Particular solutions in a notched octagon

The vertices are A(0, 0), B(4, 0), C(6, 1), D(5, 2), E(3, 3), F(2, 1), G(2, 3) and H(1, 2), anticlockwise. Enclose the lowest eigenvalues of the continuum −∇² with hard walls.

Bounds are rounded outwards (lower ones down, upper ones up), and the relative error ε is rounded up.

In polar coordinates about a corner, with θ = 0 on the next side and continuous across the polygon, write [ν] = J_ν(1.65r) sin νθ. If ν is a multiple of 180°/angle, this vanishes on both adjacent sides. The sum u of the terms below solves −∇²u = 1.65²u exactly, and is fitted to be small on the walls. Every fit starts from an accurate finite-element estimate of the level.

corner | angle | terms | r, θ at (3.6, 1.2) | value there
A | 63.43° | 0.89[2.838] | 3.795, 18.4° | −0.0171
B | 153.43° | 0.17[1.173] + 1.14[2.346] | 1.265, 81.9° | 0.0278
C | 71.57° | −0.67[2.515] | 2.408, 40.2° | −0.2917
D | 161.57° | 1.8[1.114] − 0.01[2.228] − 0.53[3.342] | 1.612, 56.3° | 0.7813
E | 90° | 0.1[2] | 1.897, 45.0° | 0.0486
F | 333.43° | 0.33[0.540] − 1.22[1.080] + 0.7[1.620] + 0.35[2.159] + 0.11[2.699] − 0.29[3.239] | 1.612, 277.1° | 0.7909
G | 45° | 0.19[4] | 2.408, 86.6° | −0.0123
H | 161.57° | 1.02[1.114] + 0.15[2.228] + 0.65[3.342] | 2.720, 99.5° | −0.3274

side | u at its midpoint, corner by corner | proved bound on its size along the side
AB | 0.090 − 0.465 − 0.001 + 0.180 + 0.174 = −0.022 | 0.044
BC | −0.066 + 0.685 − 0.004 − 0.643 + 0.019 + 0.017 = 0.008 | 0.055
CD | −0.022 + 0.378 + 0.002 − 0.525 + 0.060 + 0.093 = −0.014 | 0.022
DE | −0.262 + 0.237 − 0.100 + 0.080 + 0.030 + 0.011 = −0.004 | 0.021
EF | 0.223 − 0.387 + 0.044 − 0.264 − 0.005 + 0.399 = 0.010 | 0.025
FG | 0.277 − 0.342 + 0.168 − 0.478 − 0.025 + 0.411 = 0.011 | 0.030
GH | 0.071 + 0.046 + 0.170 − 0.327 − 0.046 + 0.066 = −0.020 | 0.021
HA | 0.0744 + 0.0065 + 0.2314 + 0.0037 − 0.3576 + 0.0306 = −0.0110 | 0.020

On the disc of radius 1.2 about (3.6, 1.2), the angular mean of u is 1.000 J₀(1.65r), whose square integrates to 1.000²π×1.2²(J₀² + J₁²), with J₀ = 0.235 and J₁ = 0.578 at the rim. So ‖u‖ ≥ 1.32. Then ε = (wall maximum)√area/‖u‖ ≤ 0.055√11/1.32 ≤ 0.14, and Moler–Payne puts a level between 1.65²/(1 ± ε), in [2.38, 3.17]. It is λ₁, since finite elements prove λ₂ ≥ 5.52. Longer sums, with the wavenumber refitted, give:

terms | relative error ε | lower | upper | time
24 | 0.046 | 2.60 | 2.86 | 0.6 s
32 | 0.011 | 2.699 | 2.760 | 0.7 s
40 | 0.0016 | 2.7249 | 2.7338 | 0.8 s
48 | 0.00078 | 2.7272 | 2.7315 | 0.8 s

With one corner left out and all 40 terms placed at the others, ε is useless without F (ν = 0.540), 0.058 without B (ν = 1.173), 0.028 without D (ν = 1.114), 0.0020 without E (ν = 2), 0.0019 without G (ν = 4), 0.0017 without H (ν = 1.114), 0.0016 without A (ν = 2.838) and 0.0016 without C (ν = 2.515).

Higher levels are enclosed in the same way, and numbered by finite-element bounds on their neighbours.

level | the one before ≤ | the next ≥ | ε, 48 terms | enclosure
2 | 2.73 | 6.29 | 0.0051 | 5.628 to 5.686
3 | 5.66 | 7.29 | 0.0022 | 6.396 to 6.425
4 | 6.42 | 9.60 | 0.00037 | 7.3951 to 7.4006